Density-matrix bounds for triplet BeN⁻ as its bond stretches, (6e, 7o)

The bond length is set to r = 1.3, 1.5, 1.8, 2.2, 2.6, 3 and 3.8 Å. At each point H is the Coulomb Hamiltonian of 6 electrons in the 7 natural orbitals of a ³B₁ CASSCF/cc-pVDZ solution, with 3 inner orbitals (3 a₁) kept full. The orbitals are instead those of ³A₂ at 2.6, 3 and 3.8 Å. This finite model is defined by its integrals in double precision, and its lower bounds say nothing about the continuum.

Orbitals at 1.5 Å (C2v labels; main atomic weights):
1 (a₁): σ; N 2p 71%, Be 2s 18%
2 (b₂): π; N 2p 77%, Be 2p 22%
3 (a₁): σ on Be; Be 2s 62%, Be 2p 24%
4 (b₁): π; N 2p 85%, Be 2p 14%
5 (b₂): π*; Be 2p 69%, N 2p 23%
6 (a₁): σ*; Be 2p 48%, Be 2s 13%, non-valence 28%
7 (b₁): π*; Be 2p 74%, N 2p 14%, non-valence 12%

E(r) is H's lowest triplet eigenvalue, in millihartree (mEh) from −68.963 hartree. The correlation energy will mean its depth below Φ, the high-spin determinant of these orbitals with most weight in that state. How do the lower bounds hold up along this path, and what do they prove about its shape?

Energy bounds are rounded outwards (lower ones down, upper ones up). The gaps and percentages that follow come from the printed numbers.

⟨H⟩ is linear in the one- and two-electron density matrices (the moments), so its minimum under conditions that every state obeys is a lower bound, here certified in interval arithmetic. The minimizing moments are called the optimum. With annihilators a, occupations n = a†a and their total N, ⟨B†B⟩ ≥ 0 for any linear combination B of monomials aa (D), a†a† (Q) or a†a (G). For aaa (T1) or a†aa (T2), the three-electron terms cancel in ⟨B†B + BB†⟩ ≥ 0. With S_z = S = 1, the sum rules are ⟨X(N↑ − 4)⟩ = ⟨X(N↓ − 2)⟩ = ⟨XS₊⟩ = 0 for X = 1 or a†a.

Full CI gives the trial state Ψ, which is numerically exact, so the gaps below are the lower bounds' own slack.
r | state | natural occupations | weight of Φ | correlation energy | E ≤
1.3 Å | ³B₁ | 1.98 1.95 1.00 0.99 0.05 0.02 0.02 | 0.95 | 70.3 | −48.893
1.5 Å | ³B₁ | 1.97 1.93 1.00 0.98 0.07 0.02 0.02 | 0.94 | 82.8 | −82.757
1.8 Å | ³B₁ | 1.94 1.88 1.01 0.98 0.12 0.04 0.03 | 0.89 | 104 | −60.438
2.2 Å | ³B₁ | 1.87 1.81 1.01 0.99 0.19 0.07 0.06 | 0.80 | 120 | −13.84
2.6 Å | ³A₂ | 1.91 1.82 1.00 1.00 0.10 0.08 0.08 | 0.86 | 66.4 | −8.276
3 Å | ³A₂ | 1.86 1.78 1.00 1.00 0.19 0.08 0.08 | 0.80 | 78.5 | 4.571
3.8 Å | ³A₂ | 1.86 1.52 1.00 1.00 0.48 0.07 0.07 | 0.61 | 121 | 16.803

Lower bounds, with each gap as a share of the correlation energy:
r | DQ | DQG | DQG+T1 | DQG+T1+T2
1.3 Å | −420 (528%) | −56.77 (11%) | −52.27 (4.8%) | −49.146 (0.36%)
1.5 Å | −548 (562%) | −92.26 (11%) | −87.01 (5.1%) | −83.172 (0.50%)
1.8 Å | −670 (586%) | −74.25 (13%) | −66.90 (6.2%) | −61.344 (0.87%)
2.2 Å | −805 (659%) | −39.4 (21%) | −28.94 (13%) | −17.36 (2.9%)
2.6 Å | −887 (1323%) | −17.48 (14%) | −12.48 (6.3%) | −8.375 (0.15%)
3 Å | −980 (1254%) | −6.76 (14%) | −0.62 (6.6%) | 4.473 (0.12%)
3.8 Å | −1112 (933%) | 3.27 (11%) | 9.87 (5.7%) | 16.661 (0.12%)
mean seconds | 0.2 | 0.3 | 0.7 | 4.6

Next is the DQG optimum, uncertified. An eigenvalue is the least value of a condition's mean square over B with coefficients of norm 1 (– if above −10⁻⁵). At 1.3 Å, 1.5 Å, 1.8 Å and 2.2 Å another triplet is so close that the optimum may resemble a mixture of states.
r | DQG gap | largest difference from Ψ's occupations | T1 eigenvalue | T2 eigenvalue | gap closed by T1
1.3 Å | 7.877 | 0.34 | −0.0069 | −0.0096 | 57%
1.5 Å | 9.503 | 0.33 | −0.011 | −0.014 | 55%
1.8 Å | 13.812 | 0.31 | −0.019 | −0.025 | 53%
2.2 Å | 25.56 | 0.45 | −0.028 | −0.041 | 41%
2.6 Å | 9.204 | 0.063 | −0.019 | −0.033 | 54%
3 Å | 11.331 | 0.099 | −0.025 | −0.046 | 54%
3.8 Å | 13.533 | 0.10 | −0.029 | −0.063 | 49%

At 1.5 Å, Ψ has the leading weights |2211000⟩ 0.936, |2011200⟩ 0.019, |2110101⟩ 0.012 (digits are occupations of that point's natural orbitals, in order). The DQG optimum violates T2, for example on orbitals 2, 4 [π] and 5, 7 [π*]. Take B₁ = a†₂↓a₇↑a₄↓ and B₂ = a†₅↑a₇↑a₄↑ (braces are anticommutators).
rounded mean of | Ψ | DQG
{B₁†, B₁} = (1−n₂↓)n₄↓n₇↑ + n₂↓(1−n₄↓)(1−n₇↑) = n₂↓ − n₂↓n₄↓ − n₂↓n₇↑ + n₄↓n₇↑ | 0.950 | 0.636
{B₂†, B₂} = n₄↑(1−n₅↑)n₇↑ + (1−n₄↑)n₅↑(1−n₇↑) | 0.005 | 0.002
{B₁†, B₂} = [n₇↑ + (1−n₇↑)]a†₄↓a†₅↑a₄↑a₂↓ = a†₄↓a†₅↑a₄↑a₂↓ | 0.045 | 0.068
In the last column the cross term's size exceeds the Cauchy–Schwarz limit √(0.636×0.002) = 0.036. For B = B₁ − 7B₂, ⟨B†B + BB†⟩ = 0.636 + 49×0.002 − 14×0.068 = −0.218, against 0.565 in Ψ. Alone, this 2×2 block gives E ≥ −92.08, closing 1.9% of the gap.

That optimum also violates T1, for example on orbitals 4 [π] and 7 [π*]. For B = a₇↑a₄↓a₄↑, {B†, B} = n₄↑n₄↓n₇↑ + (1−n₄↑)(1−n₄↓)(1−n₇↑) = 1 − n₄↑ − n₄↓ − n₇↑ + n₄↑n₄↓ + n₄↑n₇↑ + n₄↓n₇↑ has the mean 0.002 in Ψ, but −0.004 in that optimum. Alone, this inequality gives E ≥ −92.21, closing 0.5% of the gap.

At 2.2 Å, where the DQG gap is largest in mEh, Ψ has the leading weights |2211000⟩ 0.805, |2011200⟩ 0.039, |2111100⟩ 0.029. The DQG optimum violates T2, for example on orbitals 2 [π], 4 [N 2pπ], 5 [π*] and 7 [Be 2pπ]. Take B₁ = a†₅↑a₄↓a₄↑, B₂ = a†₅↑a₇↑a₄↓ and B₃ = a†₂↑a₄↓a₄↑.
rounded mean of | Ψ | DQG
{B₁†, B₁} = n₄↑n₄↓(1−n₅↑) + (1−n₄↑)(1−n₄↓)n₅↑ = n₅↑ + n₄↑n₄↓ − n₄↑n₅↑ − n₄↓n₅↑ | 0.010 | 0.157
{B₂†, B₂} = n₄↓(1−n₅↑)n₇↑ + (1−n₄↓)n₅↑(1−n₇↑) | 0.082 | 0.079
{B₃†, B₃} = (1−n₂↑)n₄↑n₄↓ + n₂↑(1−n₄↑)(1−n₄↓) | 0.016 | 0.014
{B₁†, B₂} = −[n₄↓(1−n₅↑) − (1−n₄↓)n₅↑]a†₄↑a₇↑ = −(n₄↓ − n₅↑)a†₄↑a₇↑ | 0.007 | 0.055
{B₁†, B₃} = −[n₄↑n₄↓ − (1−n₄↑)(1−n₄↓)]a†₂↑a₅↑ = (1 − n₄↑ − n₄↓)a†₂↑a₅↑ | −0.005 | 0.044
{B₂†, B₃} = −[n₄↓ + (1−n₄↓)]a†₂↑a†₇↑a₅↑a₄↑ = −a†₂↑a†₇↑a₅↑a₄↑ | −0.027 | −0.023
For B = B₁ − B₂ − 2B₃, the last column gives ⟨B†B + BB†⟩ = 0.157 + 0.079 + 4×0.014 − 2×0.055 − 4×0.044 − 4×0.023 = −0.086, against 0.054 in Ψ. Alone, this 3×3 block gives E ≥ −39.1, closing 1.2% of the gap.

That optimum also violates T1, for example on orbitals 4 [N 2pπ] and 7 [Be 2pπ]. For B = a₇↑a₄↓a₄↑, {B†, B} = n₄↑n₄↓n₇↑ + (1−n₄↑)(1−n₄↓)(1−n₇↑) = 1 − n₄↑ − n₄↓ − n₇↑ + n₄↑n₄↓ + n₄↑n₇↑ + n₄↓n₇↑ has the mean 0.006 in Ψ, but −0.015 in that optimum. Alone, this inequality gives E ≥ −39.2, closing 0.8% of the gap.

At 3.8 Å, Ψ has the leading weights |2211000⟩ 0.614, |2111100⟩ 0.176, |2011200⟩ 0.134. The DQG optimum violates T2, for example on orbitals 1 [Be 2sσ], 2 [σ] and 5 [σ*]. Take B₁ = n₁↑a₅↑, B₂ = n₁↓a₅↑ and B₃ = a†₁↓a₂↓a₁↑.
rounded mean of | Ψ | DQG
{B₁†, B₁} = n₁↑n₅↑ + n₁↑(1−n₅↑) = n₁↑ | 0.927 | 0.882
{B₂†, B₂} = n₁↓n₅↑ + n₁↓(1−n₅↑) | 0.928 | 0.877
{B₃†, B₃} = n₁↑(1−n₁↓)n₂↓ + (1−n₁↑)n₁↓(1−n₂↓) | 0.006 | −0.003
{B₁†, B₂} = n₁↑n₁↓n₅↑ + n₁↑n₁↓(1−n₅↑) = n₁↑n₁↓ | 0.924 | 0.873
{B₁†, B₃} = −a†₁↓a₂↓a₁↑a†₁↑a†₅↑a₁↑ = a†₁↓a†₅↑a₂↓a₁↑ | −0.001 | −0.025
{B₂†, B₃} = −a†₁↓a†₅↑a₁↓a†₁↓a₂↓a₁↑ = −a†₁↓a†₅↑a₂↓a₁↑ | 0.001 | 0.025
The last column's −0.003 for B₃ is already impossible, and the cross terms make it worse. For B = B₁ − B₂ + B₃, ⟨B†B + BB†⟩ = 0.882 + 0.877 − 0.003 − 2×0.873 − 2×0.025 − 2×0.025 = −0.090, against 0.009 in Ψ. Alone, this 3×3 block, the better of two tried, gives E ≥ 3.87, closing 4.4% of the gap.

One point's lower bound and another's upper bound enclose E(3.8 Å) − E(1.5 Å), which the trial energies put at 99.56.
conditions | at least | at most | width over that
DQG | 3.27 − (−82.757) = 86.027 | 16.803 − (−92.26) = 109.063 | 23%
DQG+T1 | 9.87 − (−82.757) = 92.627 | 16.803 − (−87.01) = 103.813 | 11%
DQG+T1+T2 | 16.661 − (−82.757) = 99.418 | 16.803 − (−83.172) = 99.975 | 0.56%
DQG proves that 1.5 Å is the lowest of these points in this orbital space, whereas DQ cannot rule out 1.3 Å, 1.8 Å, 2.2 Å, 2.6 Å, 3 Å or 3.8 Å.